20 spin-polarized electrons on Haldane's sphere at 2l = 26 with V₁, V₃ and V₅ repulsion

N = 20 spin-polarized electrons share the 27 orbitals of one Landau level on a sphere, a finite shell with l = 13. That is one flux quantum above the value 2l = (5/4) N of the conjugate Laughlin ν = 4/5 state. With n_m the number of pairs of angular momentum 2l − m (m odd), and Haldane's pseudopotentials V_m as coefficients,
H = n₁ + 0.5 n₃ + 0.25 n₅.
Bound the ground-state energy E.

Bounds are rounded outwards (lower ones down, upper ones up), and the certificate's constant down. Gaps come from the printed numbers, and the shares of the excess are rounded to sum to 100%.

The 13 numbers n_m ≥ 0 sum to 190. Spread evenly over the pair states they give 46.15, the mean energy of all 888,030 states. The occupations 011111111110000011111111110 of the L_z orbitals give E ≤ 43.72. An unrestricted determinant (0.2 s) gives E ≤ 43.39. The best vector in 19,138 occupation states (7 s) gives E ≤ 43.00. Gaps to the best upper bound are given as shares of the 3.15 gained below that mean.

Minimizing ⟨H⟩ over mean n_m, under conditions that every state obeys, bounds E from below. The rank-k density multipole has the square G_k = 20 + 2 Σ R_k(m) n_m ≥ 0, where the 6j symbol in R_k(m) = 27(−1)^m{13 13 26−m; 13 13 k} makes it a polynomial in x = (26 − m)(27 − m)/364 − 1: R₁ = x, R₂ = (1092 x² + 3 x − 364)/725. The seven holes form h_m = n_m − (13/27) w_m ≥ 0 pairs in a channel of w_m states, so n₁ ≥ 221/9, n₃ ≥ 611/27, n₅ ≥ 559/27 and so on.
The G_k with k ≤ 1 leave the bound at the trivial 0.
With G₁ and G₂ alone, the minimum 27.24 has n₃ ≈ 54.50, n₇ ≈ 93.03 and n₂₅ ≈ 42.47, where R₂ ≈ −0.098, −0.499, 0.984 and G₁ = G₂ = 0. Dually, with rounded multipliers, every V_m ≥ 0.2028 + 0.6637 R₁ + 0.4649 R₂, and Σ R_k n_m ≥ −10, so E ≥ 190·0.2028 − 10·1.1286 ≥ 27.24.
With G₁, …, G₃ alone, the minimum 36.08 has n₁ ≈ 36.08, n₇ ≈ 100.35, n₁₇ ≈ 27.46 and n₁₉ ≈ 26.11, where R₃ ≈ 0.049, −0.073, 0.068, −0.241 and G₁ = G₂ = G₃ = 0. Dually, again with rounded multipliers, every V_m ≥ 0.2627 + 0.6230 R₁ + 0.5504 R₂ + 0.2116 R₃, so E ≥ 190·0.2627 − 10·1.3850 ≥ 36.06.
With G₁, …, G₆ alone, the minimum 38.12 has n₁ ≈ 29.04, n₃ ≈ 18.17, n₇ ≈ 77.54, n₁₃ ≈ 10.78, n₁₅ ≈ 39.06 and n₂₅ ≈ 15.40, where R₆ ≈ −0.464, 0.296, −0.295, 0.336, 0.096, 0.885 and G₁ = G₂ = G₃ = G₅ = G₆ = 0.
With G₁, …, G₈ alone, the minimum 39.26 has n₁ ≈ 24.01, n₃ ≈ 30.52, n₇ ≈ 62.59, n₁₃ ≈ 46.11, n₁₉ ≈ 3.46 and n₂₁ ≈ 23.32, where R₇ ≈ −0.404, 0.330, −0.155, −0.202, 0.384, 0.312 and G₁ = G₂ = G₃ = G₆ = G₇ = 0.
Each row gives the bound, and the multipole that its minimum violates most, both from unrounded n_m.
conditions | E ≥ | gap | worst multipole | time
G_k, k ≤ 1 | 0.00 | 1365% | G₂ = −163 | <1 ms
G_k, k ≤ 2 | 27.24 | 500% | G₃ = −123 | <1 ms
G_k, k ≤ 3 | 36.08 | 220% | G₆ = −110 | 1 ms
G_k, k ≤ 4 | 36.08 | 220% | G₆ = −110 | 1 ms
G_k, k ≤ 5 | 36.08 | 220% | G₆ = −110 | 2 ms
G_k, k ≤ 6 | 38.12 | 155% | G₇ = −70 | 2 ms
G_k, k ≤ 8 | 39.26 | 119% | G₁₀ = −47 | 2 ms
G_k, k ≤ 10 | 39.49 | 111% | G₁₁ = −70 | 5 ms
G_k, k ≤ 12 | 41.31 | 54% | G₁₅ = −9.1 | 9 ms
G_k, k ≤ 16 | 41.35 | 52% | G₁₉ = −5.9 | 8 ms
G_k, k ≤ 20 | 41.44 | 50% | all ≥ 0 | 10 ms
all G_k, holes | 41.85 | 37% | all ≥ 0 | 20 ms

A rounded certificate for the full linear program subtracts
0.3145 G₁ + 0.2533 G₂ + 0.0831 G₃ + 0.0035 G₆ + 0.0026 G₁₁ + 0.0322 G₁₆ + 0.0441 G₁₇ + 0.0157 h₃ + 0.0741 h₅ + 0.0258 h₁₁ + 0.0304 h₁₃ + 0.012 h₁₇
from H, leaving the constant −11.88651 and pair energies ≥ 0.28276. So E ≥ 190·0.28276 − 11.88651 ≥ 41.83. The best trial state's excess of 1.17 over that sits, by unrounded values, in G₂ (25%), G₃ (20%), h₅ (16%), G₁₇ (14%), G₁₆ (12%) and h₃ (3%), with the other 10% in smaller terms. The unrounded certificate, which isn't printed, proves the stronger 41.85.

For cubic O, O†O + OO† has no three-body part, so it constrains the n_m too. Its positivity for O = a†a†a† (T1: 35 blocks up to 5×5, 80 ms) leaves the bound as it is. Adding O = a†a†a (T2: 39 blocks up to 13×13, 0.2 s) gives 42.64 (gap 11%). In all, 42.64 ≤ E ≤ 43.00, with the lower bound from the run with T2, whose own certificate isn't printed.

The mean n_m for m ≤ 19 at each optimum, and the structure factor from all the unrounded n_m (uncertified):
m | x | spread evenly | linear program | + T1, T2 | best trial
1 | 0.79 | 27.61 | 25.36 | 24.65 | 24.68
3 | 0.52 | 25.44 | 22.63 | 25.05 | 25.06
5 | 0.27 | 23.28 | 20.70 | 21.87 | 23.15
7 | 0.04 | 21.11 | 32.31 | 26.18 | 24.37
9 | −0.16 | 18.95 | 18.68 | 19.94 | 19.82
11 | −0.34 | 16.78 | 14.93 | 16.42 | 16.19
13 | −0.50 | 14.62 | 13.00 | 13.23 | 13.69
15 | −0.64 | 12.45 | 11.40 | 11.92 | 12.12
17 | −0.75 | 10.28 | 9.15 | 10.13 | 10.38
19 | −0.85 | 8.12 | 8.36 | 7.87 | 8.47
G_k/20 for k = 1, …, 12, linear program: 0, 0, 0, 1.11, 0.25, 0, 0.06, 0.73, 0.51, 0.19, 0, 0.39.
+ T1, T2: 0.001, 0.03, 0.11, 0.73, 0.29, 0.23, 0.33, 0.57, 0.36, 0.23, 0.18, 0.26.
Best trial: 0.00, 0.06, 0.14, 0.57, 0.42, 0.22, 0.39, 0.44, 0.37, 0.26, 0.25, 0.29.

With the same H and other fluxes:
2l | E ≥ | E ≤
24 | 47.02 | 47.34
25 | 44.70 | 44.90
26 | 42.64 | 43.00
27 | 40.73 | 41.13
The cusp E(25) + E(27) − 2E(26) lies between −0.57 and 0.75, which leaves its sign open.